Casimir bounds for Cr₆ as a face-sharing double cubane

All 6 sites are Cr³⁺ (s = 3/2). H = Σ J Sᵢ·Sⱼ over 11 bonds (model values, cm⁻¹):
J = 20 on 1–2, 1–3, 1–4, 1–5, 1–6, 2–3, 2–4, 2–5, 2–6, 3–4, 5–6
Bound E₀, the lowest of its 4096 energies, by splitting H into solvable pieces.

Bounds are rounded outwards (lower ones down, upper ones up). Gaps, the slack and its shares come from the printed numbers.

If H is a sum of pieces, E₀ is at least the sum of their lowest eigenvalues. S(A) sums the spins on the sites A, so S(A)² = Σ s(s+1) + 2Σ Sᵢ·Sⱼ. Two such spins of sizes a and b, coupled to c (written a ⊗ b → c), have S(A)·S(B) = [c(c+1) − a(a+1) − b(b+1)]/2. Images are under the 16 symmetries generated by (5 6), (3 4), (3 5)(4 6) and (1 2).

Minimizing each bond, E₀ ≥ −11×20×(3/2)×(3/2 + 1) = −825. That would need S₁·S(2…6) = −5×3.75 = −18.75, below its minimum −12.75.

A star is a site with some of its neighbours. A linear program shares the couplings among stars:
  10 S₁·S(2…6) ≥ −10×(3/2)×(15/2 + 1) = −127.5; likewise S₂·S(1,3,4,5,6)
  10 S₃·S(1,2,4) ≥ −10×(3/2)×(9/2 + 1) = −82.5; likewise S₄·S(1,2,3), S₅·S(1,2,6) and S₆·S(1,2,5)
Pairs in several pieces get their full J: 2×10 = 20 on 1–2, 1–3, 3–4 (and pairs equivalent by symmetry). So E₀ ≥ −2×127.5 − 4×82.5 = −585. No weights do better: ⟨Sᵢ·Sⱼ⟩ = −2.25 on 1–2; −2.625 on 1–3, 1–4, 1–5, 1–6, 2–3, 2–4, 2–5, 2–6; −3 on 3–4, 5–6 obeys all such inequalities at this energy. But it makes S(1,2,3,4)² = 15 + 2×(−2.25 − 4×2.625 − 3) = −16.5, below its minimum 0.

Adding triangles and tetrahedra:
  10 S(1,2,3,4)² ≥ 0; likewise S(1,2,5,6)²
  −20 S₁·S₂ ≥ −20×(3/2)×(3/2) = −45
Pairs in several pieces get their full J: 2×20 − 20 = 20 on 1–2 (and pairs equivalent by symmetry). Subtract the squares' s(s+1) terms, 80×3.75 = 300. So E₀ ≥ −45 − 300 = −345. Bicliques such as S(1,2)·S(3,4,5,6) gain nothing.

S(A)², S(B)² and S(A)·S(B) commute, so mixed pieces are solvable too, bonded or not:
  20 S(1,2)·S(3,4,5,6) + 10 S(1,2)² + (40/7) S(3,4,5,6)² is least at 3 ⊗ 5 → 2: 20×(−18) + 10×12 + (40/7)×30 = −480/7
  −(80/7) S(3,4)·S(5,6) + (30/7) S(3,4)² + (30/7) S(5,6)² is least at 3 ⊗ 3 → 6: −(80/7)×9 + (30/7)×12 + (30/7)×12 = 0
Pairs in several pieces get their full J: 80/7 + 60/7 = 20 on 3–4; 80/7 − 80/7 = 0 on 3–5. Subtract the squares' s(s+1) terms, 60×(15/4) = 225. So E₀ ≥ −480/7 − 225 = −2055/7.

Any state's mean energy bounds E₀ from above. A collinear state with 3, 4, 5, 6 down frustrates 1–2, 3–4, 5–6 and gives −8×45 + 3×45 = −225. In a coupled state Sᵢ acts as gᵢS(A) (projection theorem), with g = 1 at first. Joining A to B adds the energy K times the product S(A)·S(B), where K = Σ J gᵢgⱼ over the bonds between them:
  Align S(1,2) to 3: g = 1/2, inner bonds 20×2.25 = 45.
  Align S(3,4,5,6) to 6: g = 1/4, inner bonds 2×20×2.25 = 90.
  S(1,2) with S(3,4,5,6), 3 ⊗ 6 → 3: product (12 − 12 − 42)/2 = −21, K = 8×20×(1/4)×(1/2) = 20, energy −420.
So E₀ ≤ 45 + 90 − 420 = −285, with S = 3.

method | certified E₀ | relative gap to −285.00
11 bonds | ≥ −825.00 | 189%
+ 68 stars | ≥ −585.00 | 105%
+ 10 triangles and tetrahedra | ≥ −345.00 | 21%
+ 15 bicliques | ≥ −345.00 | 21%
2 pieces as above | ≥ −293.58 | 3.0%
SDP, ⟨O†O⟩ ≥ 0 for O linear in the spins (4 moments, <0.1 s) | ≥ −375.01 | 32%
SDP, O quadratic (24 moments, <0.1 s) | ≥ −291.78 | 2.4%
collinear | ≤ −225.00 | 21%
coupled | ≤ −285.00 | 0
diagonalization (blocks ≤ 120, <0.1 s) | −285.001 to −284.999 | <0.001%

Uncertified ⟨Sᵢ·Sⱼ⟩, averaged over images, in one of the degenerate ground states (coupled state in brackets): 2.25 (2.25) on 1–2, −1.88 (−2.63) on 1–3, −0.75 (2.25) on 3–4. The last split's slack, −285 + 293.58 = 8.58, divides among its pieces by how far their means in that state (from unrounded correlations) exceed their minima:
piece | mean | minimum | share with images
−(80/7) S(3,4)·S(5,6) + (30/7) S(3,4)² + (30/7) S(5,6)² | 5.7 | 0 | 66%
20 S(1,2)·S(3,4,5,6) + 10 S(1,2)² + (40/7) S(3,4,5,6)² | −65.7 | −480/7 | 33%
Rounding makes the shares total 99%.